Diffusion coefficient of a two-lane exclusion process

Each site of an infinite chain is a rung, with no particle (0), one in the upper (U) or lower (L) lane, or both (2). Strings of adjacent sites change at these rates:
U0 ⇌ 0U: 2 both ways
UL ⇌ 02: 4 both ways
20 ⇌ LU: 4 both ways
2L ⇌ L2: 8 both ways
U ⇌ L: 1 forward, 2/3 back
In equilibrium the sites are independent, and 0, U, L, 2 have probabilities 1/2, 1/6, 1/4, 1/12. Particles are conserved, so there is no gap: if nothing else is conserved, hydrodynamics predicts that a wave of small wave number k relaxes at the rate Dk². Bound the Green–Kubo coefficient D.

Bounds are rounded outwards (lower ones down, upper ones up). Percentages come from the printed bounds, and the one after “at least” is rounded down.

The density is 7/12, and the particle number's variance per site is χ = 59/144. By the Varadhan–Spohn formula, Dχ is the infimum of ΣPc(d + δG)². The sum is over the forward moves, of probability P, rate c and particle displacement d, and δG is the change in any weighted count G of local patterns. G = 0 gives Dχ ≤ (1/12)(2) + (1/24)(4) + (1/24)(4) + (1/48)(8) = 2/3, so D ≤ 96/59.

Upper bounds. Let N count a pattern, with * for any site. Scaling one count optimally removes b²/A, where b = ΣPc·d·δG and A = ΣPc·δG². For G = N(2L) − N(L2), the flux Pc splits by (d, δG), apart from (0, 0), as (0, −1): 11/864, (0, 1): 11/864, (1, −2): 2/27, (1, −1): 2/27, (1, 0): 11/27, (1, 1): 1/9. The distinct gains from a pattern of up to 2 sites that contains no 0, alone or less its mirror image:
G | b | A | D ≤
N(UL) | −1/36 | 3/8 | 1.623
N(U2) | −1/36 | 5/54 | 1.607
N(L2) | 1/18 | 3/16 | 1.587
N(LU) − N(UL) | 1/18 | 17/36 | 1.612
N(2U) − N(U2) | 1/18 | 7/36 | 1.589
N(2L) − N(L2) | −1/9 | 73/144 | 1.568
Together, N(2L) − N(L2), N(LU) − N(UL) and N(2U) − N(U2) have A = [[219,81,−55], [81,204,−46], [−55,−46,84]]/432 and b = (−1/9, 1/18, 1/18). The weights −A⁻¹b = (0.254, −0.280, −0.273) remove b·A⁻¹b, and give D ≤ 1.484.

Lower bounds. Take other reversible rates a, of either sign, on the same moves, such that forward minus backward rates in a window equal h(window less its last site) − h(window less its first). Then ΣPa·δG = 0 for every G, and Cauchy–Schwarz gives Dχ ≥ (ΣPad)²/Σ(Pa²/c).
With each rule padded to 2 sites (an odd extra site goes on the right), take a = 1 for U0→0U, 1 for UL→02, 1 for 20→LU, 1 for 2L→L2, and otherwise 0. Then h = [U] + [2], where brackets test a pattern. So Dχ ≥ (3/16)²/(25/384), and D ≥ 1.317.
With each rule padded to 3 sites (an odd extra site goes on the right), take a = 47 for U00→0U0, 47 for U0U→0UU, 47 for U0L→0UL, 47 for U02→0U2, 62 for UL0→020, 62 for ULU→02U, 62 for ULL→02L, 62 for UL2→022, 62 for 200→LU0, 62 for 20U→LUU, 62 for 20L→LUL, 62 for 202→LU2, 72 for 2L0→L20, 72 for 2LU→L2U, 72 for 2LL→L2L, 72 for 2L2→L22, −9 for 0UU→0LU, −9 for 0UL→0LL, −15 for 0U2→0L2, 9 for UU0→UL0, −6 for UU2→UL2, 9 for LU0→LL0, −6 for LU2→LL2, 15 for 2U0→2L0, 6 for 2UU→2LU, 6 for 2UL→2LL, and otherwise 0. Then h = 47[U*] + 9[UU] + 9[UL] + 15[U2] − 6[LU] − 6[LL] − 10[L2] + 62[2*]. So Dχ ≥ (127/12)²/(4675/24), and D ≥ 1.403.

Optimizing over all patterns, or all such rates, within a window:
sites | independent choices of a | D ≥ | D ≤ | seconds
2 | 1 | 1.317 | 1.484 | <0.01
3 | 3 | 1.403 | 1.459 | 0.04
4 | 15 | 1.410 | 1.452 | 0.6
5 | 59 | 1.435 | – | 1

So 1.435 ≤ D ≤ 1.452, a width of 1.2% of the upper bound. The uncorrelated estimate G = 0 is too high by at least 12%. With the same rates at other densities (a on 4 sites, G on 3):
density | bound from G = 0 | D ≥ | D ≤
47/532 | 0.9054 | 0.8753 | 0.8805
17/70 | 1.107 | 1.020 | 1.037
11/10 | 2.613 | 2.242 | 2.347
69/44 | 3.687 | 3.348 | 3.465